Two fermions and an impurity in a one-dimensional trap

Two identical fermions A of mass 4 and an atom B of mass 3 move on a continuous line, each in a harmonic trap with ħ = ω = 1. Pairs repel by gδ(x − x′), with g(AB) = 2. E is the lowest level of even parity of the internal motion, without the centre of mass's ½.

Bounds are rounded outwards (lower ones down, upper ones up). Gaps come from the printed numbers.

In mass-scaled coordinates this is a plane oscillator, where a pair of reduced mass μ makes a δ line of strength γ = g√μ: 2√(12/7) = 2.6186 for AB. Each ordering fills a wedge of angle φ, with cos²φ = 2 × (12/7)/4² = 3/14 (62.425°) for AAB and cos²φ = (12/7) × (12/7)/3² = 16/49 (55.150°) for ABA. Free levels are 3, 5, 5, 7, 7, 7, 9, 9, …, and hard cores on all three pairs give 1 + 180°/62.425° in AAB, so 3 ≤ E ≤ 3.884.

In the free state with (1, 1) quanta along and across AA, √π V = 2 × 2.6186 × 99/196 ≈ 2.645, so first order estimates 3 + 2.645/√π = 4.492, beyond even the hard-core value.

Weinstein weakens each line by letting it act on only n Hermite modes. With G their free resolvent, each negative eigenvalue of 1/γ + G(ε) is a level lifted above ε. Take ε = 3.26 and the mode exp(−x²/2), which leaves 2.76 for the motion across. On one line G = Γ(−1.13)/2Γ(−0.63) = −0.9761. Between lines √π G = Σⱼ C(2j, j) 4⁻ʲ cos²ʲφ/(2j + 1 − ε):
AB and the other AB: −1/2.26 − (8/49)/0.26 + (96/2401)/1.74 + 0.0109/3.74 + 0.00311/5.74 + …, so the whole series gives G = −0.5889.
On the normalized difference of the AB modes, 1/γ + G = 0.3819 − 0.9761 + 0.5889 ≈ −0.0053. Of one free level under 3.26, none can stay, so E ≥ 3.26. At 3.31, 0.117 lifts zero of one, too few.

Rayleigh–Ritz with polynomials in each wedge's polar coordinates gives upper bounds. Gaps are relative to the shift from 3, about 0.605.
n | trial functions | lower | upper | gap | time
1 | hard cores | 3.26 | 3.89 | 104% | 40 ms
2 | 10 | 3.605 | 3.643 | 6.3% | 40 ms
4 | 36 | 3.605406 | 3.605425 | 0.0031% | 40 ms
8 | 78 | 3.60541011 | 3.60541043 | 5.3×10⁻⁵% | 40 ms
So 3.60541011 ≤ E ≤ 3.60541043.

The same methods enclose the other low levels of this symmetry.
level | free | bounds (lower at n = 8) | all cores hard
second | 5 | [5.559891, 5.559893] | 3 + 180°/62.425° ≈ 5.883 in AAB
third | 5 | [6.063411, 6.063412] | 1 + 360°/62.425° ≈ 6.767 in AAB
fourth | 7 | [7.091382, 7.091383] | 1 + 360°/55.150° ≈ 7.528 in ABA
fifth | 7 | [7.524237, 7.524242] | 5 + 180°/62.425° ≈ 7.883 in AAB
sixth | 7 | [8.019584, 8.019586] | 3 + 360°/62.425° ≈ 8.767 in AAB

Scaling all couplings:
g(AB) | lower at n = 16 | upper
0.2 | 3.1329461 | 3.1329462
1 | 3.4430800 | 3.4430801
4 | 3.7271857 | 3.7271858
20 | 3.8495608 | 3.8495610